A quantum Hall bilayer at total filling 2/5 of the n = 3 Landau level, with softened Coulomb repulsion

Spin-polarized electrons, half in each of two infinite planes, are confined to the n = 3 Landau level, at total filling ν = 2/5, with no tunnelling. Lengths are in magnetic lengths ℓ, and energies in e²/ℓ. The Coulomb law is softened over a length 1.5. The pair potential is v(r) = 1/√(r² + 2.25), with transform v̂(k) = 2π exp(−1.5k)/k. The level's form factor is F = 1 − (3/2)x + (3/8)x² − (1/48)x³, with x = k². Between the layers it is v_o = v(√(r² + d²)), for separations d = 0.3, 1 and 5. We bound ε, the least interaction energy per particle less the uniform mean field, in this projected model.

Bounds are rounded outwards: lower ones and their terms down, and upper ones (the trial states' energies) up. Gaps and percentages come from the printed numbers.

A particle has on average aₘ ≥ 0 partners of relative angular momentum m in its own layer, and bₘ ≥ 0 in the other. The guiding centres Rⱼ have three nonnegative structure factors s = ⟨|Σⱼσⱼ exp(ik·Rⱼ)|²⟩/N, averaged over angles. In s₊, σ = 1 and the mean density's peak is removed; in s₋, σ = ±1 by layer; and in sₓ, σ flips the layer. With [f] = ∫s f exp(−x/2) dx, x = k² and Laguerre's Lₘ(x),

aₘ = 2/5 − 2(−1)ᵐ + ([Lₘ]₊ + [Lₘ]₋)/2, bₘ = 2/5 + ([Lₘ]₊ − [Lₘ]₋)/2, [Lₘ]ₓ = (−1)ᵐ(2 − bₘ).

The last relation holds because swapping a pair's labels is, by the statistics, swapping its positions. Likewise aₘ = 0 for even m. With U_± = F²(v̂ ± v̂_o)/(8π), ε = ε₀ + ([U₊]₊ + [U₋]₋)/2, where ε₀ = −½∫(U₊ + U₋) exp(−x/2) dx = −0.15768, rounded down. Since s ≥ 0, any W ≤ U has [W] ≤ [U], and any Y ≥ 0 has [Y] ≥ 0. A certificate is a W whose moment the constraints bound from below. Interval arithmetic proves each inequality for all x > 0.

d = 0.3.
W₊ = 0.000283L₀ + 0.0001885L₂ + 0.0000225L₃ + 0.0000555L₄ + 0.000142L₅ + 0.0001685L₆ + 0.000083L₇ = 0.000943 − 0.0029685x + 0.0062795x²/2 − 0.0079395x³/6 + 0.006198x⁴/24 − 0.002896x⁵/120 + 0.0007495x⁶/720 − 0.000083x⁷/5040 ≤ U₊
W₋ = 0.000096L₀ − 0.0000055L₂ + 0.0000235L₃ + 0.0000445L₄ + 0.000058L₅ + 0.0000435L₆ + 0.000026L₇ = 0.000286 − 0.0009705x + 0.0021105x²/2 − 0.0025615x³/6 + 0.001897x⁴/24 − 0.000865x⁵/120 + 0.0002255x⁶/720 − 0.000026x⁷/5040 ≤ U₋
Y = 0.000002L₀ + 0.000001L₂ − 0.000001L₃ + 0.000001L₄ = 0.000003 − 0.000003x + 0.000004x²/2 − 0.000003x³/6 + 0.000001x⁴/24 ≥ 0

x | 0.5 | 0.8 | 0.9 | 1.9 | 3.6 | 4.6 | 6 | 9.5
U₊ | 0.02820 | 0.00012 | 0.00047 | 0.01837 | 0.00390 | 5×10⁻⁷ | 0.00500 | 0.01137
W₊ | 0.00009 | −2×10⁻⁶ | 0.00001 | 0.00038 | 0.00013 | −0.00001 | 0.00133 | 0.00786
U₋ | 0.00030 | 2×10⁻⁶ | 0.00001 | 0.00038 | 0.00011 | 1×10⁻⁸ | 0.00018 | 0.00052
W₋ | 0.00002 | −4×10⁻⁶ | 4×10⁻⁶ | 0.00019 | 0.00011 | −0.00012 | −0.00021 | 0.00051
Y | 2×10⁻⁶ | 2×10⁻⁶ | 2×10⁻⁶ | 2×10⁻⁶ | 2×10⁻⁶ | 2×10⁻⁶ | 3×10⁻⁶ | 0.00007

So [W₊]₊ + [W₋]₋ − [Y]ₓ = 0.001028 − 0.001886ν + 0.000189b₀ + 0.000195b₂ + 0.000046a₃ + 0.000012b₄ + 0.0002a₅ + 0.000084b₅ + 0.000125b₆ + 0.000109a₇ + 0.000057b₇, and ε ≥ −0.15768 + 0.00013 = −0.15755.

d = 1.
W₊ = 0.000644L₀ + 0.0001565L₂ + 0.000173L₃ + 0.0002545L₄ + 0.0003285L₅ + 0.0002685L₆ + 0.00014L₇ = 0.001965 − 0.0060835x + 0.012455x²/2 − 0.014746x³/6 + 0.0108245x⁴/24 − 0.0048795x⁵/120 + 0.0012485x⁶/720 − 0.00014x⁷/5040 ≤ U₊
W₋ = 0.0006L₀ + 0.0000365L₂ + 0.000173L₃ + 0.0002545L₄ + 0.0003285L₅ + 0.0002565L₆ + 0.00014L₇ = 0.001789 − 0.0057715x + 0.012155x²/2 − 0.014506x³/6 + 0.0106445x⁴/24 − 0.0048075x⁵/120 + 0.0012365x⁶/720 − 0.00014x⁷/5040 ≤ U₋
Y = 0.000001L₀ ≥ 0

x | 0.5 | 0.8 | 1.7 | 3.9 | 4.5 | 6.8 | 9.5 | 10.5
U₊ | 0.02575 | 0.00011 | 0.01468 | 0.00148 | 0.00002 | 0.00705 | 0.00828 | 0.00504
W₊ | 0.00020 | −3×10⁻⁶ | 0.00078 | 0.00055 | 0.00002 | 0.00169 | 0.00695 | 0.00502
U₋ | 0.00275 | 0.00001 | 0.00286 | 0.00043 | 0.00001 | 0.00265 | 0.00361 | 0.00229
W₋ | 0.00015 | −0.00001 | 0.00084 | 0.00043 | −0.00026 | 0.00032 | 0.00359 | 0.00097
Y | 1×10⁻⁶ | 1×10⁻⁶ | 1×10⁻⁶ | 1×10⁻⁶ | 1×10⁻⁶ | 1×10⁻⁶ | 1×10⁻⁶ | 1×10⁻⁶

So [W₊]₊ + [W₋]₋ − [Y]ₓ = 0.002374 − 0.00393ν + 0.000045b₀ + 0.00012b₂ + 0.000346a₃ + 0.000657a₅ + 0.000012b₆ + 0.00028a₇, and ε ≥ −0.15768 + 0.00040 = −0.15728.

d = 5.
W₊ = 0.00105L₀ + 0.000035L₂ + 0.000315L₃ + 0.000485L₄ + 0.000575L₅ + 0.00042L₆ + 0.000215L₇ = 0.003095 − 0.009855x + 0.020455x²/2 − 0.02393x³/6 + 0.017185x⁴/24 − 0.00761x⁵/120 + 0.001925x⁶/720 − 0.000215x⁷/5040 ≤ U₊
W₋ = W₊ ≤ U₋

x | 0.5 | 0.8 | 1.8 | 4.1 | 6.7 | 9.9 | 15
U₊ | 0.01527 | 0.00007 | 0.00922 | 0.00047 | 0.00458 | 0.00512 | 0.01071
W₊ | 0.00027 | −0.00001 | 0.00164 | 0.00047 | −0.00067 | 0.00500 | −0.04613
U₋ | 0.01322 | 0.00006 | 0.00910 | 0.00047 | 0.00458 | 0.00512 | 0.01071

So [W₊]₊ + [W₋]₋ = 0.00354 − 0.00619ν + 0.00063a₃ + 0.00115a₅ + 0.00043a₇, and ε ≥ −0.15768 + 0.00053 = −0.15715.

Upper bounds come from Hartree–Fock states. In a coherent one every electron is in the layers' even superposition, and in a staggered one each layer has its own shifted copy of the pattern.

State | d = 0.3 | d = 1 | d = 5
coherent uniform occupation | −0.0628 | −0.0607 | −0.0474
coherent stripes | −0.1474 (period 7.2) | −0.1429 (period 7.2) | −0.1125 (period 7.2)
coherent triangular Wigner crystal | −0.1465 | −0.1425 | −0.1126
coherent triangular crystal of 2-particle bubbles | −0.1460 | −0.1419 | −0.1124
coherent triangular crystal of 3-particle bubbles | −0.1493 | −0.1448 | −0.1141
coherent triangular crystal of 4-particle bubbles | −0.1496 | −0.1451 | −0.1142
coherent triangular crystal of 5-particle bubbles | −0.1460 | −0.1418 | −0.1123
staggered stripes | −0.1465 (period 14.1) | −0.1386 (period 7.9) | −0.1385 (period 7.4)
staggered triangular Wigner crystal | −0.1461 | −0.1456 | −0.1443
staggered square Wigner crystal | −0.1461 | −0.1459 | −0.1450
staggered square crystal of 2-particle bubbles | −0.1472 | −0.1471 | −0.1461

Optimized lower bounds follow, first from the pair constraints up to a given m, and last with one group of them left out.

Constraints | d = 0.3 | d = 1 | d = 5 | Time
s ≥ 0 alone | −0.1577 | −0.1577 | −0.1577 | –
m ≤ 1 | −0.1577 | −0.1577 | −0.1577 | 0.2 s
m ≤ 3 | −0.1577 | −0.1577 | −0.1577 | 0.2 s
m ≤ 5 | −0.1577 | −0.1577 | −0.1577 | 0.2 s
m ≤ 7 | −0.1576 | −0.1573 | −0.1572 | 0.2 s
m ≤ 11 | −0.1575 | −0.1567 | −0.1559 | 0.5 s
m ≤ 15 | −0.1575 | −0.1567 | −0.1559 | 0.7 s
m ≤ 19 | −0.1575 | −0.1567 | −0.1559 | 0.9 s
m ≤ 19 without the statistics' zeros | −0.1575 | −0.1567 | −0.1559 | –
m ≤ 18 without aₘ ≥ 0 | −0.1577 | −0.1577 | −0.1577 | –
m ≤ 19 without bₘ ≥ 0 | −0.1576 | −0.1569 | −0.1559 | –
m ≤ 19 without sₓ ≥ 0 | −0.1575 | −0.1567 | −0.1559 | –

With gaps relative to the best trial energy:
At d = 0.3, −0.1575 ≤ ε ≤ −0.1496 (5.3%).
At d = 1, −0.1567 ≤ ε ≤ −0.1471 (6.5%).
At d = 5, −0.1559 ≤ ε ≤ −0.1461 (6.7%).

The first amplitudes at the relaxations' optima are uncertified, and 0 means under 0.0005.

m | 0 | 1 | 2 | 3 | 4 | 5 | 6 | 7
pseudopotential Vₘ in a layer | 0.296 | 0.268 | 0.251 | 0.237 | 0.224 | 0.212 | 0.201 | 0.190
d = 0.3, Vₘ across | 0.294 | 0.267 | 0.250 | 0.236 | 0.223 | 0.211 | 0.200 | 0.189
d = 0.3, aₘ | 0 | 0.76 | 0 | 0 | 0 | 0 | 0 | 0
d = 0.3, bₘ | 0 | 1.06 | 0 | 1.29 | 0 | 0 | 0 | 0
d = 1, Vₘ across | 0.278 | 0.254 | 0.239 | 0.226 | 0.214 | 0.203 | 0.193 | 0.183
d = 1, aₘ | 0 | 0.79 | 0 | 0 | 0 | 0 | 0 | 0
d = 1, bₘ | 0 | 1.44 | 0 | 0 | 0.86 | 0 | 0 | 0
d = 5, Vₘ across | 0.157 | 0.152 | 0.147 | 0.142 | 0.138 | 0.134 | 0.131 | 0.127
d = 5, aₘ | 0 | 0.78 | 0 | 0 | 0 | 0 | 0 | 0
d = 5, bₘ | 0 | 0 | 0 | 1.94 | 0.62 | 1.26 | 0 | 0